Closed-walk bounds for the Γ-matrix Kitaev model on a partly triangle-decorated Cairo pentagonal lattice, K = (3, 1, 2)

Spins 3/2, each with five anticommuting Hermitian matrices Γ that square to 1, sit on the infinite Cairo pentagonal lattice with an extra site joined to both ends of each bond of one kind. Its 2D cell has eight sites (A1, A2, B1 to B4, C1, C2), and B2(−1,0) is B2 shifted by (−1,0) cells. Each cell's 14 bonds form three symmetry classes:
class 1, K₁ = 3: A1–B1, A1–B2(−1,0), A1–B3, A1–B4(0,1), A2–B1, A2–B2, A2–B3(0,−1), A2–B4(1,0) (original bonds, making a connected net)
class 2, K₂ = 1: B1–B4, B2–B3 (original bonds, making dimers)
class 3, K₃ = 2: B1–C2, B2–C1, B3–C1, B4–C2 (making three-site paths)
A site uses a different Γ for each of its bonds in H = Σ K ΓᵢΓⱼ. Bound the ground-state energy per site, e, without assuming a flux sector.

Bounds are rounded outwards (lower ones down, upper ones up), and any percentage after “over” down. Gaps come from the printed bounds.

Kitaev's mapping turns H into free Majorana fermions with conserved bond signs uᵢⱼ = −uⱼᵢ = ±1. For the best signs, e = −⟨|ε|⟩/2, averaged over the eigenvalues ε of Mᵢⱼ = iKuᵢⱼ. Row sums show |ε| ≤ 12. The moments μₙ = ⟨εⁿ⟩ count closed walks, and odd loops cancel against their reverses. Let w₁, w₂, w₃, w₄, w₅, w₆ be the mean product of iu around these loops, from −1 (π flux) to 1:
w₁: A1–B1–A2–B2–C1–B3, four hexagons a cell
w₂: A1–B1–A2–B2–A1(1,0)–B4(1,1)–A2(0,1)–B3, two octagons a cell
w₃: A1–B3–B2–A2–B1–B4–A2(−1,0)–B2(−1,0), eight octagons a cell
w₄: A1–B1–A2–B4(1,0)–C2(1,0)–B1(1,0)–A1(1,0)–B4(1,1)–A2(0,1)–B3, four decagons a cell
w₅: A1–B3–C1–B2–A2–B1–C2–B4–A2(−1,0)–B2(−1,0), eight decagons a cell
w₆: A1–B1–A2–B4(1,0)–B1(1,0)–A1(1,0)–B4(1,1)–A2(0,1)–B1(0,1)–B4(0,1), two decagons a cell
With ΣK² = 36 at A1, 23 at B1 and 8 at C1,
  μ₂ = 45/2
  μ₄ = 2061/2
  μ₆ = 112509/2 + 1944w₁
  μ₈ = 6613893/2 + 269568w₁ + 26244w₂ + 11664w₃
  μ₁₀ = 405772335/2 + 27147960w₁ + 5347215w₂ + 2303640w₃ + 262440w₄ + 233280w₅ + 32805w₆

Cauchy–Schwarz gives e ≥ −√μ₂/2 ≥ −2.3718. An even polynomial that touches t = |ε| from above at 3 and 8 uses more:
  83520 + 13465t² − 170t⁴ + t⁶ − 63888t = (t − 3)²(t − 8)²(145 + 22t + t²) ≥ 0.
Averaging gives 63888⟨|ε|⟩ ≤ 267552 + 1944w₁, which is at most 269496, at w₁ = 1. So e ≥ −11229/5324 > −2.1092.

For a trial sector, take u = 1 along each bond as listed, but −1 on A1–B3, A2–B1 and B2–B3, repeated in every cell. Then w₁ = 1, w₂ = 1, w₃ = 0, w₄ = 1, w₅ = 1 and w₆ = 1, and this sector has μ₄ = 2061/2 and μ₆ = 116397/2. Hölder's inequality gives e ≤ −√(μ₂³/μ₄)/2 ≤ −1.6623, and polynomials under |ε| of degree 8, 12, 16 and 60 give −1.8687, −1.9636, −1.9990 and −2.0358. An uncertified band sum is −2.0376.

Any even polynomial above |ε| on [0, 12] bounds e from below once every loop is given its worst flux. A linear program picks one of each degree, and Sturm's theorem checks it. The last two columns describe the uncertified optimum, and like the gap they use the loop relations.
degree | loop types | e ≥ | with loop relations | relative gap to −2.0358 | touches at t | w₁, w₂, w₃, w₄
2 | 0 | −2.3718 | −2.3718 | 17% | 4.7 | –
4 | 0 | −2.2649 | −2.2649 | 11% | 4.3, 12.0 | –
6 | 1 | −2.1063 | −2.1063 | 3.5% | 2.8, 7.7 | 1
8 | 3 | −2.0972 | −2.0925 | 2.8% | 2.7, 7.5, 12.0 | 1, 1, 0
10 | 6 | −2.0712 | −2.0634 | 1.4% | 2.2, 6.1, 8.4 | 1, 1, 0, 1
12 | 22 | −2.0696 | −2.0606 | 1.2% | 2.2, 5.9, 8.3, 12.0 | 1, 1, 0, 1
14 | 65 | −2.0658 | −2.0524 | 0.82% | 2.0, 4.8, 7.1, 8.7 | 1, 1, 0, 1
16 | 247 | −2.0658 | −2.0511 | 0.75% | 1.9, 4.6, 7.0, 8.6, 12.0 | 1, 1, 0, 1
Two loops of type 1 merge into one of type 2, whose sign is their product. That relation requires 2w₁ − w₂ ≤ 1. Without the relations, the optimum at degree 8 has w₁ = 1 and w₂ = −1, which makes the left side 3.

The best lower bound is the table's entry for degree 16 with loop relations, from a separate polynomial that isn't printed. So −2.0511 ≤ e ≤ −2.0358. At degree 16 with the loop relations, w₁ ≤ 0.39 would force e ≥ −2.0356, so over 69% of those hexagons have zero flux; and w₂ ≤ −0.22 would force e ≥ −2.0356, so over 39% of those octagons have zero flux; and w₃ ≥ 0.55 would force e ≥ −2.0356, so over 22% of those octagons have π flux; and w₃ ≤ −0.61 would force e ≥ −2.0355, so over 19% of those octagons have zero flux. The 0.0153 between the bounds is too wide for this energy argument to fix the sign of w₂ or w₃. Only w₁, w₂ and w₃ were tested in this way.